H₄³⁺ as an irregular planar cluster, lowest π state: a two-sided bound from Temple's inequality, with the next level bounded by Sturmians

An electron moves around these fixed nuclei, with positions (x, y, z) in bohr:
  1: charge 1 at (0, 0.9, 0)
  2: charge 1 at (−2.5, 0.2, 0)
  3: charge 1 at (0.3, −1.4, 0)
  4: charge 1 at (2.2, 0.4, 0)
E is the lowest level that is odd in z. In atomic units, without the constant repulsion between the nuclei, H = −∇²/2 + V, where V is the sum over the nuclei of −(charge)/(distance from the nucleus). The lowest such state is χ = z times a positive function, as it has no nodes beyond those that its symmetry forces. Since ∇²χ = 0, ∇²(χf) = χΔf, where Δf = ∇²f + 2∇χ·∇f/χ.
A variational calculation with many Gaussians gives E ≈ −1.0539 (computed). It guides the search, but the proof does not rely on it. The task is to bound E from both sides, without a basis set. Proved bounds are rounded outwards at each step, and the window comes from the printed bounds.

Let E₁ be the next level among states that are odd in z, as the lowest one is. On these states (H − E)(H − E₁) ≥ 0, as no level lies between. For a trial state with mean ⟨H⟩ < E₁ and variance σ² = ⟨H²⟩ − ⟨H⟩², that gives
  ⟨H⟩ − σ²/(E₁ − ⟨H⟩) ≤ E ≤ ⟨H⟩ (Temple's inequality).
E₁ may be replaced by a proved lower bound that is still above ⟨H⟩, but not by a variational estimate, which is too high. So first bound E₁ from below.

Let T = (k² − ∇²)/2. By the Birman–Schwinger principle, H has as many levels below −k²/2 as −kT⁻¹V has eigenvalues above k. For one nucleus of charge Z, that operator's eigenvalues are Z/n, and its eigenfunctions are the Sturmians of shell n, which are hydrogen-like orbitals that all have the exponent k. Keep the shells n ≤ N on each nucleus, and raise its other eigenvalues to Z/(N + 1). In the inner product ⟨f|T|g⟩, that gives
  −kT⁻¹V ≤ C + F,
where the number C is the sum of Z/(N + 1) over the nuclei, and F is the sum of Z(1/n − 1/(N + 1)) times the projection on each shell that is kept. F has finite rank, so its eigenvalues are those of a small matrix of the Sturmians' overlaps. These are polynomials times exponentials, such as (1 + kR) exp(−kR) for two 1s Sturmians a distance R apart. If C plus F's second largest eigenvalue on these states is at most k, then E₁ ≥ −k²/2. Here are the smallest such k, rounded up, as shells are added:
  N | size of the matrix | C | k | F's two largest eigenvalues | −k²/2, rounded down
  2 | 4 | 1.333 | 1.5 | 0.261, 0.164 | −1.125
  3 | 16 | 1.000 | 1.32 | 0.525, 0.310 | −0.872
At k = 1.32, the condition was verified in interval arithmetic, which proves E₁ ≥ −0.872.

Terms that are alike share a coefficient, and are written as sums:
  Σ is over all the nuclei
  Σ_A is over nucleus 1
  Σ_B is over nucleus 2
  Σ_D is over nucleus 4
  Σ_K is over the pair (1, 4), 2.3 apart
  Σ_L is over the pair (1, 3), 2.3 apart
  Σ_M is over the pair (1, 2), 2.6 apart
  Σ_N is over the pair (3, 4), 2.6 apart
  Σ_O is over the pair (2, 3), 3.2 apart
  Σ_T is over the triple (1, 3, 4)
Inside a sum, a, b and d are the electron's distances from the first, second and third nucleus. So |∇a| = 1 and Δa = 4/a, and c = ∇a·∇b is the cosine of the angle between the directions to the two nuclei. Also r² = x² + y² + z².

Now take ψ = χP, with P a combination of Slater-like functions, so that Hψ = χ(VP − ΔP/2). The variance is the mean square of Hψ/ψ − ⟨H⟩, the deviation of the local energy. The tables of regions show where that is large, but do not steer the search. Each round scans a fixed list of functions, with exponents and constants sized from the variational calculation, skipping any that are nearly combinations of those in use. Of the candidates that do not raise ⟨H⟩ too far, it keeps the one that gives the least σ². The others shown are sampled afterwards, favouring a low σ² or ⟨H⟩ but leaving out near-ties with the one kept. These rounds are only computed, and the last state is then treated rigorously.

Using the computed E, draw an exponent at random near 0.9√(−2E), and round it. Start with equal orbitals on all the nuclei, P = Σ(exp(−1.2a)).
Then ⟨H⟩ ≈ −1.004 and σ² ≈ 0.082. Temple's correction is about 0.082/0.13 ≈ 0.63.

Round 1. The variance comes from these regions:
  region | probability | share of σ² | mean deviation there
  within 1 of nucleus 1 | 2% | 8% | 0.3
  within 1 of nucleus 2 | 2% | 24% | 0.9
  within 1 of nucleus 3 | 2% | 14% | 0.5
  within 1 of nucleus 4 | 2% | 17% | 0.7
  in between | 79% | 36% | −0.05
  over 3 from every nucleus | 13% | 1% | −0.01
Some of the candidates have these Laplacians:
  f = Σ_K((a + b) exp(−0.6a − 0.6b)), Δf = Σ_K((4/a − 2.4(a + b)/a + 4/b − 2.4(a + b)/b − 2.4(1 + c) + 0.72(1 + c)(a + b)) exp(−0.6a − 0.6b)).
  f = y exp(−2√(10 + r²)), Δf = (4r²y/(10 + r²) + 2r²y/((10 + r²)√(10 + r²)) − 14y/√(10 + r²)) exp(−2√(10 + r²)).
  f = Σ_M(exp(−1.2a)/(2 + b)), Δf = Σ_M((−4.8/(a(2 + b)) + 1.44/(2 + b) − 4/(b(2 + b)²) + 2.4c/(2 + b)² + 2/(2 + b)³) exp(−1.2a)).
  f = Σ_B(exp(−1.2a)/(2 + a)), Δf = Σ_B((−4.8/(a(2 + a)) + 1.44/(2 + a) − 4/(a(2 + a)²) + 2.4/(2 + a)² + 2/(2 + a)³) exp(−1.2a)).
  f = exp(−1.2√(5 + r²)), Δf = (1.44r²/(5 + r²) + 1.2r²/((5 + r²)√(5 + r²)) − 6/√(5 + r²)) exp(−1.2√(5 + r²)).
With the coefficients that minimize σ² for each of the 90 candidates, the results include:
  function | its coefficient | ⟨H⟩ | σ²
  Σ_K((a + b) exp(−0.6a − 0.6b)) | 1.5 | −0.9982 | 0.0268
  y exp(−2√(10 + r²)) | no gain (meaning under about 1%)
  Σ_M(exp(−1.2a)/(2 + b)) | 2.7 | −1.0140 | 0.0758
  Σ_B(exp(−1.2a)/(2 + a)) | −1.4 | −1.0170 | 0.0642
  exp(−1.2√(5 + r²)) | 20 | −1.0423 | 0.00848
Keep exp(−1.2√(5 + r²)). Rounded, P = Σ(exp(−1.2a)) + 20 exp(−1.2√(5 + r²)).
Then ⟨H⟩ ≈ −1.042 and σ² ≈ 0.0085. Temple's correction is about 0.0085/0.17 ≈ 0.050.

Round 2. The variance comes from these regions:
  region | probability | share of σ² | mean deviation there
  within 1 of nucleus 1 | 2% | 10% | −0.20
  within 1 of nucleus 2 | under 0.5% | 7% | 0.19
  within 1 of nucleus 3 | 1% | 4% | −0.12
  within 1 of nucleus 4 | 1% | 5% | −0.03
  in between | 77% | 55% | −0.02
  over 3 from every nucleus | 19% | 19% | 0.09
Some of the candidates have these Laplacians:
  f = z² exp(−2√(10 + r²)), Δf = (6 + 4r²z²/(10 + r²) + 2r²z²/((10 + r²)√(10 + r²)) − 18z²/√(10 + r²)) exp(−2√(10 + r²)).
  f = Σ_M((b − a) exp(−1.2b)), Δf = Σ_M((−4/a + 4/b − 7.2 + 4.8a/b − 1.44a + 1.44b + 2.4c) exp(−1.2b)).
  f = Σ_L((a + b)² exp(−0.6a − 0.6b)), Δf = Σ_L((8(a + b)/a − 2.4(a + b)²/a + 8(a + b)/b − 2.4(a + b)²/b + 4(1 + c) − 4.8(1 + c)(a + b) + 0.72(1 + c)(a + b)²) exp(−0.6a − 0.6b)).
  f = Σ_O(ab exp(−0.6a − 0.6b)), Δf = Σ_O((4a/b + 4b/a − 1.2a(3 + c) − 1.2b(3 + c) + 2c + 0.72ab(1 + c)) exp(−0.6a − 0.6b)).
  f = z² exp(−2√(5 + r²)), Δf = (6 + 4r²z²/(5 + r²) + 2r²z²/((5 + r²)√(5 + r²)) − 18z²/√(5 + r²)) exp(−2√(5 + r²)).
  f = Σ_L(a² exp(−1.2b)), Δf = Σ_L((10 − 4.8a²/b + 1.44a² − 4.8ac) exp(−1.2b)).
  f = Σ_L(exp(−1.2b)/(2 + a)), Δf = Σ_L((−4.8/(b(2 + a)) + 1.44/(2 + a) − 4/(a(2 + a)²) + 2.4c/(2 + a)² + 2/(2 + a)³) exp(−1.2b)).
With the coefficients that minimize σ² for each of the 89 candidates, the results include:
  function | its coefficient | ⟨H⟩ | σ²
  z² exp(−2√(10 + r²)) | −65 | −1.0466 | 0.00528
  Σ_M((b − a) exp(−1.2b)) | 0.19 | −1.0440 | 0.00725
  Σ_L((a + b)² exp(−0.6a − 0.6b)) | −0.089 | −1.0497 | 0.00542
  Σ_O(ab exp(−0.6a − 0.6b)) | −0.24 | −1.0476 | 0.00704
  z² exp(−2√(5 + r²)) | −16 | −1.0446 | 0.00571
  Σ_L(a² exp(−1.2b)) | −0.043 | −1.0440 | 0.00787
  Σ_L(exp(−1.2b)/(2 + a)) | 2.0 | −1.0430 | 0.00804
Keep z² exp(−2√(10 + r²)). Rounded, P = Σ(exp(−1.2a)) + 30 exp(−1.2√(5 + r²)) − 70z² exp(−2√(10 + r²)).
Then ⟨H⟩ ≈ −1.047 and σ² ≈ 0.0053. Temple's correction is about 0.0053/0.18 ≈ 0.029.

Round 3. The variance comes from these regions:
  region | probability | share of σ² | mean deviation there
  within 1 of nucleus 1 | 2% | 15% | −0.16
  within 1 of nucleus 2 | under 0.5% | 5% | 0.08
  within 1 of nucleus 3 | 1% | 6% | −0.12
  within 1 of nucleus 4 | 1% | 5% | −0.10
  in between | 79% | 44% | −0.01
  over 3 from every nucleus | 17% | 25% | 0.06
Some of the candidates have these Laplacians:
  f = Σ_D(exp(−4a)), Δf = Σ_D((16 − 16/a) exp(−4a)).
  f = r² exp(−1.2√(5 + r²)), Δf = (10 + 1.44r⁴/(5 + r²) + 1.2r⁴/((5 + r²)√(5 + r²)) − 10.8r²/√(5 + r²)) exp(−1.2√(5 + r²)).
  f = Σ_N(ab exp(−0.6a − 0.6b)), Δf = Σ_N((4a/b + 4b/a − 1.2a(3 + c) − 1.2b(3 + c) + 2c + 0.72ab(1 + c)) exp(−0.6a − 0.6b)).
  f = x exp(−2√(10 + r²)), Δf = (4r²x/(10 + r²) + 2r²x/((10 + r²)√(10 + r²)) − 14x/√(10 + r²)) exp(−2√(10 + r²)).
  f = Σ_O(exp(−0.24a − 0.96b)), Δf = Σ_O((−0.96/a − 3.84/b + 0.0576(17 + 8c)) exp(−0.24a − 0.96b)).
With the coefficients that minimize σ² for each of the 88 candidates, the results include:
  function | its coefficient | ⟨H⟩ | σ²
  Σ_D(exp(−4a)) | −0.18 | −1.0466 | 0.00521
  r² exp(−1.2√(5 + r²)) | −0.39 | −1.0509 | 0.00384
  Σ_N(ab exp(−0.6a − 0.6b)) | −0.21 | −1.0490 | 0.00419
  x exp(−2√(10 + r²)) | 69 | −1.0476 | 0.00502
  Σ_O(exp(−0.24a − 0.96b)) | no gain
  Σ_L((a + b)² exp(−0.6a − 0.6b)) | −0.074 | −1.0510 | 0.00365
Keep Σ_L((a + b)² exp(−0.6a − 0.6b)). Rounded, P = Σ(exp(−1.2a)) + 30 exp(−1.2√(5 + r²)) − 50z² exp(−2√(10 + r²)) − 0.07 Σ_L((a + b)² exp(−0.6a − 0.6b)).
Then ⟨H⟩ ≈ −1.051 and σ² ≈ 0.0037. Temple's correction is about 0.0037/0.18 ≈ 0.021.

Round 4. The variance comes from these regions:
  region | probability | share of σ² | mean deviation there
  within 1 of nucleus 1 | 2% | 16% | −0.12
  within 1 of nucleus 2 | 1% | 12% | 0.14
  within 1 of nucleus 3 | 1% | 4% | −0.07
  within 1 of nucleus 4 | 1% | 8% | −0.05
  in between | 82% | 55% | 0.004
  over 3 from every nucleus | 13% | 5% | 0.004
Some of the candidates have these Laplacians:
  f = y exp(−2√(5 + r²)), Δf = (4r²y/(5 + r²) + 2r²y/((5 + r²)√(5 + r²)) − 14y/√(5 + r²)) exp(−2√(5 + r²)).
  f = Σ_K(exp(−1.2a)/(2 + b)), Δf = Σ_K((−4.8/(a(2 + b)) + 1.44/(2 + b) − 4/(b(2 + b)²) + 2.4c/(2 + b)² + 2/(2 + b)³) exp(−1.2a)).
  f = Σ_K(exp(−1.2b)/(2 + a)), Δf = Σ_K((−4.8/(b(2 + a)) + 1.44/(2 + a) − 4/(a(2 + a)²) + 2.4c/(2 + a)² + 2/(2 + a)³) exp(−1.2b)).
  f = Σ_K(exp(−a − b)), Δf = Σ_K((−4/a − 4/b + 2 + 2c) exp(−a − b)).
  f = exp(−2√(5 + r²)), Δf = (4r²/(5 + r²) + 2r²/((5 + r²)√(5 + r²)) − 10/√(5 + r²)) exp(−2√(5 + r²)).
With the coefficients that minimize σ² for each of the 87 candidates, the results include:
  function | its coefficient | ⟨H⟩ | σ²
  y exp(−2√(5 + r²)) | 6.9 | −1.0511 | 0.00357
  Σ_K(exp(−1.2a)/(2 + b)) | 3.0 | −1.0515 | 0.00278
  Σ_K(exp(−1.2b)/(2 + a)) | 0.65 | −1.0513 | 0.00360
  Σ_K(exp(−a − b)) | 3.8 | −1.0522 | 0.00257
  Σ_T(abd exp(−0.4a − 0.4b − 0.4d)) | no gain
  exp(−2√(5 + r²)) | no gain
Keep Σ_K(exp(−a − b)). Rounded, P = Σ(exp(−1.2a)) + 34 exp(−1.2√(5 + r²)) − 50z² exp(−2√(10 + r²)) − 0.08 Σ_L((a + b)² exp(−0.6a − 0.6b)) + 4 Σ_K(exp(−a − b)).
Then ⟨H⟩ ≈ −1.052 and σ² ≈ 0.0026. Temple's correction is about 0.0026/0.18 ≈ 0.014.

Round 5. The variance comes from these regions:
  region | probability | share of σ² | mean deviation there
  within 1 of nucleus 1 | 3% | 9% | −0.06
  within 1 of nucleus 2 | under 0.5% | 11% | 0.08
  within 1 of nucleus 3 | 2% | 12% | −0.12
  within 1 of nucleus 4 | 1% | 12% | 0.08
  in between | 82% | 51% | 0.002
  over 3 from every nucleus | 12% | 5% | 0.003
Some of the candidates have these Laplacians:
  f = Σ_N(exp(−0.96a − 0.24b)), Δf = Σ_N((−3.84/a − 0.96/b + 0.0576(17 + 8c)) exp(−0.96a − 0.24b)).
  f = Σ_B(exp(−1.2a)), Δf = Σ_B((1.44 − 4.8/a) exp(−1.2a)).
  f = Σ_L((a² − b²) exp(−2a)), Δf = Σ_L((−16a + 8b²/a + 4a² − 4b² + 8bc) exp(−2a)).
  f = Σ_L(exp(−0.6a − 1.2b)), Δf = Σ_L((−2.4/a − 4.8/b + 1.8 + 1.44c) exp(−0.6a − 1.2b)).
  f = Σ_M(exp(−0.24a − 0.96b)), Δf = Σ_M((−0.96/a − 3.84/b + 0.0576(17 + 8c)) exp(−0.24a − 0.96b)).
With the coefficients that minimize σ² for each of the 86 candidates, the results include:
  function | its coefficient | ⟨H⟩ | σ²
  Σ_N(exp(−0.96a − 0.24b)) | 1.3 | −1.0526 | 0.00206
  Σ_B(exp(−1.2a)) | −0.33 | −1.0526 | 0.00231
  Σ_L((a² − b²) exp(−2a)) | −0.051 | −1.0522 | 0.00240
  Σ_L(exp(−0.6a − 1.2b)) | 1.8 | −1.0524 | 0.00220
  Σ_M(exp(−0.24a − 0.96b)) | −0.34 | −1.0525 | 0.00250
Keep Σ_N(exp(−0.96a − 0.24b)). Rounded, P = Σ(exp(−1.2a)) + 40 exp(−1.2√(5 + r²)) − 50z² exp(−2√(10 + r²)) − 0.1 Σ_L((a + b)² exp(−0.6a − 0.6b)) + 5 Σ_K(exp(−a − b)) + 1.3 Σ_N(exp(−0.96a − 0.24b)).
Then ⟨H⟩ ≈ −1.053 and σ² ≈ 0.0021. Temple's correction is about 0.0021/0.18 ≈ 0.012.

Round 6. The variance comes from these regions:
  region | probability | share of σ² | mean deviation there
  within 1 of nucleus 1 | 3% | 21% | −0.10
  within 1 of nucleus 2 | under 0.5% | 7% | −0.02
  within 1 of nucleus 3 | 2% | 4% | −0.02
  within 1 of nucleus 4 | 1% | 8% | 0.03
  in between | 82% | 57% | 0.002
  over 3 from every nucleus | 12% | 3% | 0.005
Some of the candidates have these Laplacians:
  f = Σ_B(a exp(−2a)), Δf = Σ_B((4/a − 12 + 4a) exp(−2a)).
  f = Σ_M(exp(−1.2a)/(5 + b)), Δf = Σ_M((−4.8/(a(5 + b)) + 1.44/(5 + b) − 4/(b(5 + b)²) + 2.4c/(5 + b)² + 2/(5 + b)³) exp(−1.2a)).
  f = Σ_A(a exp(−1.2a)), Δf = Σ_A((4/a − 7.2 + 1.44a) exp(−1.2a)).
  f = x² exp(−1.2√(10 + r²))/(10 + r²), Δf = (2/(10 + r²) − 10.8x²/((10 + r²)√(10 + r²)) − 18x²/(10 + r²)² + 1.44r²x²/(10 + r²)² + 6r²x²/((10 + r²)²√(10 + r²)) + 8r²x²/(10 + r²)³) exp(−1.2√(10 + r²)).
  f = Σ_N(b exp(−1.2a)), Δf = Σ_N((4/b − 4.8b/a + 1.44b − 2.4c) exp(−1.2a)).
  f = Σ_L(exp(−1.2b)/(5 + a)), Δf = Σ_L((−4.8/(b(5 + a)) + 1.44/(5 + a) − 4/(a(5 + a)²) + 2.4c/(5 + a)² + 2/(5 + a)³) exp(−1.2b)).
  f = Σ_M(exp(−0.6a − 0.6b)/(a + b)), Δf = Σ_M((−2.4/(a(a + b)) − 2.4/(b(a + b)) + 0.72(1 + c)/(a + b) − 4/(a(a + b)²) − 4/(b(a + b)²) + 2.4(1 + c)/(a + b)² + 4(1 + c)/(a + b)³) exp(−0.6a − 0.6b)).
With the coefficients that minimize σ² for each of the 85 candidates, the results include:
  function | its coefficient | ⟨H⟩ | σ²
  Σ_B(a exp(−2a)) | no gain
  Σ_M(exp(−1.2a)/(5 + b)) | 6.0 | −1.0527 | 0.00160
  Σ_A(a exp(−1.2a)) | −0.27 | −1.0524 | 0.00200
  x² exp(−1.2√(10 + r²))/(10 + r²) | 22 | −1.0526 | 0.00190
  Σ_N(b exp(−1.2a)) | −0.21 | −1.0530 | 0.00181
  Σ_L(exp(−1.2b)/(5 + a)) | −4.4 | −1.0527 | 0.00200
  Σ_M(exp(−0.6a − 0.6b)/(a + b)) | 6.3 | −1.0527 | 0.00145
Keep Σ_M(exp(−0.6a − 0.6b)/(a + b)). Rounded, P = Σ(exp(−1.2a)) + 50 exp(−1.2√(5 + r²)) − 60z² exp(−2√(10 + r²)) − 0.12 Σ_L((a + b)² exp(−0.6a − 0.6b)) + 8 Σ_K(exp(−a − b)) + 2 Σ_N(exp(−0.96a − 0.24b)) + 6 Σ_M(exp(−0.6a − 0.6b)/(a + b)).
Then ⟨H⟩ ≈ −1.0527 and σ² ≈ 0.0015. Temple's correction is about 0.0015/0.18 ≈ 0.0083.

Round 7. The variance comes from these regions:
  region | probability | share of σ² | mean deviation there
  within 1 of nucleus 1 | 3% | 13% | −0.06
  within 1 of nucleus 2 | under 0.5% | 7% | 0.07
  within 1 of nucleus 3 | 2% | 6% | −0.05
  within 1 of nucleus 4 | 1% | 9% | 0.02
  in between | 82% | 61% | 0.002
  over 3 from every nucleus | 12% | 4% | 0.005
Some of the candidates have these Laplacians:
  f = x² exp(−2√(5 + r²)), Δf = (2 + 4r²x²/(5 + r²) + 2r²x²/((5 + r²)√(5 + r²)) − 18x²/√(5 + r²)) exp(−2√(5 + r²)).
With the coefficients that minimize σ² for each of the 84 candidates, the results include:
  function | its coefficient | ⟨H⟩ | σ²
  Σ_N(ab exp(−0.6a − 0.6b)) | 0.10 | −1.0528 | 0.00143
  Σ_K((a + b) exp(−0.6a − 0.6b)) | 0.63 | −1.0533 | 0.00117
  x² exp(−2√(5 + r²)) | 12 | −1.0529 | 0.00122
  r² exp(−1.2√(5 + r²)) | 0.30 | −1.0527 | 0.00144
Keep Σ_K((a + b) exp(−0.6a − 0.6b)). Rounded, P = Σ(exp(−1.2a)) + 54 exp(−1.2√(5 + r²)) − 60z² exp(−2√(10 + r²)) − 0.18 Σ_L((a + b)² exp(−0.6a − 0.6b)) + 10 Σ_K(exp(−a − b)) + 3 Σ_N(exp(−0.96a − 0.24b)) + 8 Σ_M(exp(−0.6a − 0.6b)/(a + b)) + 0.6 Σ_K((a + b) exp(−0.6a − 0.6b)).
Then ⟨H⟩ ≈ −1.0533 and σ² ≈ 0.0012. Temple's correction is about 0.0012/0.18 ≈ 0.0067.
One more round still finds a gain, but only seven rounds were planned, so stop here.

For the last state kept, integration with interval arithmetic on boxes, with separate bounds at the nuclei and far away, gives −1.05367 ≤ ⟨H⟩ ≤ −1.05284 and σ² ≤ 0.00121. Temple's correction is at most 0.00121/0.180 ≤ 0.00673, which proves −1.06040 ≤ E ≤ −1.05284, a window of 0.0076.